Stretching zero-point energy of chlorostannane

Consider the 4 bonds of chlorostannane (SMILES [Cl][SnH3]), leaving out all other motion: 1 is Sn–Cl (2.378 Å, a = 1.37 Å⁻¹); 2, 3 and 4 are Sn–H (1.715 Å, a = 1.33 Å⁻¹). With Δrᵢ a bond's extension and aᵢ its Morse parameter, let xᵢ = aᵢΔrᵢ ∈ ℝ, pᵢ = −i∂/∂xᵢ and yᵢ = 1 − exp(−xᵢ). Wilson's kinetic matrix and B3LYP/def2-SVP force constants, rounded and without couplings under 0.4%, give symmetric matrices g and f. In cm⁻¹, H = p·gp + y·fy, with

p·gp = 1.17p₁² + 29.8(p₂² + p₃² + p₄²) − 0.15(p₁p₂ + p₁p₃ + p₁p₄),
y·fy = 29200y₁² + 31100(y₂² + y₃² + y₄²) + 730(y₁y₂ + y₁y₃ + y₁y₄).

Bound its lowest eigenvalue E. All claims are about this model, not about experiment.

Bounds, including any figure marked "at least", are rounded outwards (lower ones down, upper ones up); within lower bounds, ε and d·η/2 are rounded up, and the bonds' energies down, while the full N is shrunk slightly. The percentages below come from the printed numbers.

Uncoupled, each bond would be a Morse oscillator with energy √(gᵢᵢfᵢᵢ) − gᵢᵢ/4, in all 184.54256 + 3·955.24414 = 3050.27498. Since |2gᵢⱼpᵢpⱼ| ≤ ε(gᵢᵢpᵢ² + gⱼⱼpⱼ²) for ε = |gᵢⱼ|/√(gᵢᵢgⱼⱼ), and likewise for f, paying for the cross terms leaves the shares (0.961, 0.987, 0.987, 0.987) of the gᵢᵢ and (0.961, 0.987, 0.987, 0.987) of the fᵢᵢ. So E ≥ 177.34 + 3·942.82 = 3005.8, and with one quantum in bond 1 the next level is at least 3358.8.

Completing a square with any vector field F(x) gives p·gp ≥ div F − F·g⁻¹F. Take F = N(y − η) for a matrix N with diagonal d, so that div F = Σdᵢ(1 − yᵢ), and put η = f⁻¹d/2. What remains is a quadratic form, and

E ≥ tr N − d·η/2 whenever f − Nᵀg⁻¹N ⪰ 0.

For N = diag(184.4, 962.3, 962.3, 962.3) that matrix has the pivots 123, 18.1, 15.2, 8.17, and E ≥ 3071.3 − 22.53. The choice N = √(gf) makes the matrix vanish. Its trace is half the sum of the harmonic frequencies 369.5, 1925.2, 1925.4, 1925.4, which before their rounding is at least 3072.77424. It has d = (184.71, 962.69, 962.69, 962.69) and η = (0.00258, 0.0154, 0.0154, 0.0154), whose unrounded values give d·η/2 ≤ 22.54448. A rounded version that passes the test exactly is N = [184.71, −1.66, −1.66, −1.66; 7.57, 962.68, −0.01, −0.01; 7.57, −0.01, 962.68, −0.01; 7.57, −0.01, −0.01, 962.68], which gives 3050.205.

From above, take the product of exp(−bᵢ(1 − mᵢ)xᵢ + bᵢyᵢ), with b = (158, 32.31, 32.31, 32.31) and means ⟨y⟩ = m = (0.00259, 0.0154, 0.0154, 0.0154). Its energy is 1514.206 (kinetic) + 1513.756 (variances) + 22.410 (m·fm). Ritz's method multiplies it by polynomials in y. Each distance below is to the best opposite bound, 3050.229994 or 3050.229995, relative to the anharmonic correction 22.54448.

method | bound | distance | time
N diagonal | ≥ 3048.77 | 6.5% | 30 ms
N full (16 entries) | ≥ 3050.22976 | 0.0010% | 7 ms
degree 0 (1 function) | ≤ 3050.38 | 0.67% | 20 ms
degree 2 (15 functions) | ≤ 3050.2318 | 0.0080% | 20 ms
degree 4 (70 functions) | ≤ 3050.229998 | 1.8×10⁻⁵% | 30 ms
degree 6 (210 functions) | ≤ 3050.229995 | 4.4×10⁻⁶% | 60 ms

Temple's inequality, with the variance 9.270×10⁻⁵ at degree 6 and the next level's bound 3358.8, gives E ≥ 3050.229994. That beats the full N. So 3050.229994 ≤ E ≤ 3050.229995 for chlorostannane, and the uncoupled value is too high by at least 0.044.

Forcing some entries of N to zero, and maximizing its trace again, shows what the 2 kinds of pair with the largest |NᵢⱼNⱼᵢ| are worth; the loss is the fall in the lower bound. Couplings are relative to the geometric mean of the diagonal, and the correlation of the y's is the Ritz state's.

pairs | bonds | in g | in f | correlation | loss
(1,2) (1,3) (1,4) | Sn–Cl, Sn–H | −0.013 | 0.012 | −0.009 | 0.55
(2,3) (2,4) (3,4) | Sn–H, Sn–H | 0 | 0 | 4×10⁻⁵ | <0.3

For other masses, recalculate the full N, and the Ritz value at degree 6 with b and m adapted to the new g. A deuteron on bond 2 makes g₂₂ = 15.02 and 2774.6676 ≤ E ≤ 2774.6679.

Gaps and ratios use the printed bounds unless stated. Intermediate decimals and uncertified values are each rounded from full precision. The final lower bound is from Temple's inequality. The rounded N that is printed proves less.